Lowest energy at 3/2 flux quanta per cell in a rectangular lattice with plane group pm

A spinless charge in the infinite plane has H = (−i∇ − A)² + V, with

V = −0.4 C₁ + 0.3 C₂ − 0.5 C₃
C₁ = cos y
C₂ = sin y
C₃ = cos x sin y

The coordinates are the phases bᵢ·r of the cell's reciprocal basis, so ∇² = ∂x² + 2∂y², with energies in units of ħ²b₁²/2m. Reciprocal vectors G = (h, j) have integer entries, and |G|² = h² + 2j². Lengths are in units of 1/b₁. The field B = curl A is uniform, and B times the cell's area is 2π × 3/2. Bound the bottom E₀ of the spectrum.

Bounds are rounded outwards (lower ones down, upper ones up) unless marked ≈, and the factors exp(−X/2) and √(1 − exp(−X)) below are rounded up. Percentages come from the printed numbers.

The cell's area is 4π²/√2, so B ≈ 0.3376186, and without V the Landau levels are (2n + 1)B. Term by term V ≥ −(0.4×1 + 0.3×1 + 0.5×1) = −1.2, and subdividing the cell proves V ≥ v = −0.895. Hence E₀ ≥ B + v ≥ −0.558. By the diamagnetic inequality, E₀ is also at least its value with no field, which plane waves put above −0.083. To mix the two, let K = (−i∇ − A)² ≥ B and write H = 0.5K + (0.5K + V). The bracket is at least the bottom of −0.5∇² + V, which plane waves put above −0.162. So E₀ ≥ 0.5B − 0.162 ≥ 0.006, better than either.

Let P project on the lowest Landau level. It turns a wave exp(iG·r) into exp(−X/2) times a unitary, with X = |G|²/2B. These are the waves of V and V²:

wave | G² | sum of coefficients' sizes ≤ | X | exp(−X/2) ≤
C₁ | 2 | 1 | 2.96 | 0.228
C₂ | 2 | 1 | 2.96 | 0.228
C₃ | 3 | 1 | 4.44 | 0.109
C₄ = cos x | 1 | 1 | 1.481 | 0.477
C₅ = cos 2x | 4 | 1 | 5.92 | 0.052
C₆ = cos 2y | 8 | 1 | 11.8 | 0.003
C₇ = sin 2y | 8 | 1 | 11.8 | 0.003
C₈ = cos x cos 2y | 9 | 1 | 13.3 | 0.002
C₉ = cos x sin 2y | 9 | 1 | 13.3 | 0.002
C₁₀ = cos 2x cos 2y | 12 | 1 | 17.8 | 0.001

So ‖PVP‖ ≤ 0.4×0.228 + 0.3×0.228 + 0.5×0.109 = 0.2141. Each wave leaks out of the level with amplitude √(1 − exp(−X)), so the squared coupling to higher levels is at most (0.4×0.974 + 0.3×0.974 + 0.5×0.995)² ≤ 1.391. It's also at most ‖PV²P‖, and
V² = 0.1875 − 0.15 C₄ + 0.0625 C₅ − 0.0275 C₆ − 0.12 C₇ + 0.15 C₈ + 0.2 C₉ − 0.0625 C₁₀
makes that at most 0.1875 + 0.15×0.477 + 0.0625×0.052 + 0.0275×0.003 + 0.12×0.003 + 0.15×0.002 + 0.2×0.002 + 0.0625×0.001 ≤ 0.264. The two blocks of H are at least B − 0.2141 ≥ 0.1235 and 3B + v ≥ 0.1178. The 2×2 matrix with that diagonal and squared coupling 0.264 gives E₀ ≥ −0.394, which is no improvement. From above, the level's Gaussian state damps each wave by exp(−X). Centred at (1, 5/3)π, where C₁ ≈ 0.50, C₂ ≈ −0.87 and C₃ ≈ 0.87, it gives E₀ ≤ 0.309.

The unitaries for (1, 0) and (0, 1) commute up to exp(±2πi × 2/3), so they reduce to 3×3 clock and shift matrices, times phases exp(iθ₁) and exp(iθ₂). Now let P keep N levels. At each θ, Ritz's method gives an upper bound. Any E < (2N + 1)B + v is a lower one if no eigenvalue falls below it on subtracting [PV²P − (PVP)²]/[(2N + 1)B + v − E] (Schur). The best state's energy is stationary in θ, so a grid of half-spacing δ misses it by at most ½Σ|V(G)|(|h| + |j|)²δ² ≈ 1.25δ², an allowance that the lower bounds include.

N | (2N + 1)B + v | E₀ ≥ | E₀ ≤ | width/(B − E₀) | allowance for θ | time
1 | 0.12 | −0.303 | 0.219 | 265% | 0.0042 | 0.1 s
2 | 0.79 | −0.021 | 0.213 | 119% | 0.0042 | 0.1 s
4 | 2.14 | 0.117 | 0.171 | 27% | 0.00047 | 0.5 s
8 | 4.84 | 0.1397 | 0.1433 | 1.8% | 5.2×10⁻⁵ | 1.6 s
20 | 12.95 | 0.140679 | 0.140738 | 0.030% | 5.2×10⁻⁵ | 5.1 s

So 0.140679 ≤ E₀ ≤ 0.140738, and the lattice lowers the energy by between 0.196880 and 0.196940. The lowest level's upper bound alone finds 60% of the proved 0.196880. At other fields:

flux quanta | B | E₀ | B − E₀
0 | 0 | [−0.083, −0.082] | [0.082, 0.083]
1 | 0.2251 | [0.073, 0.074] | [0.151, 0.153]
3/2 | 0.3376186 | [0.140679, 0.140738] | [0.196880, 0.196940]
4 | 0.9003 | [0.535, 0.536] | [0.364, 0.366]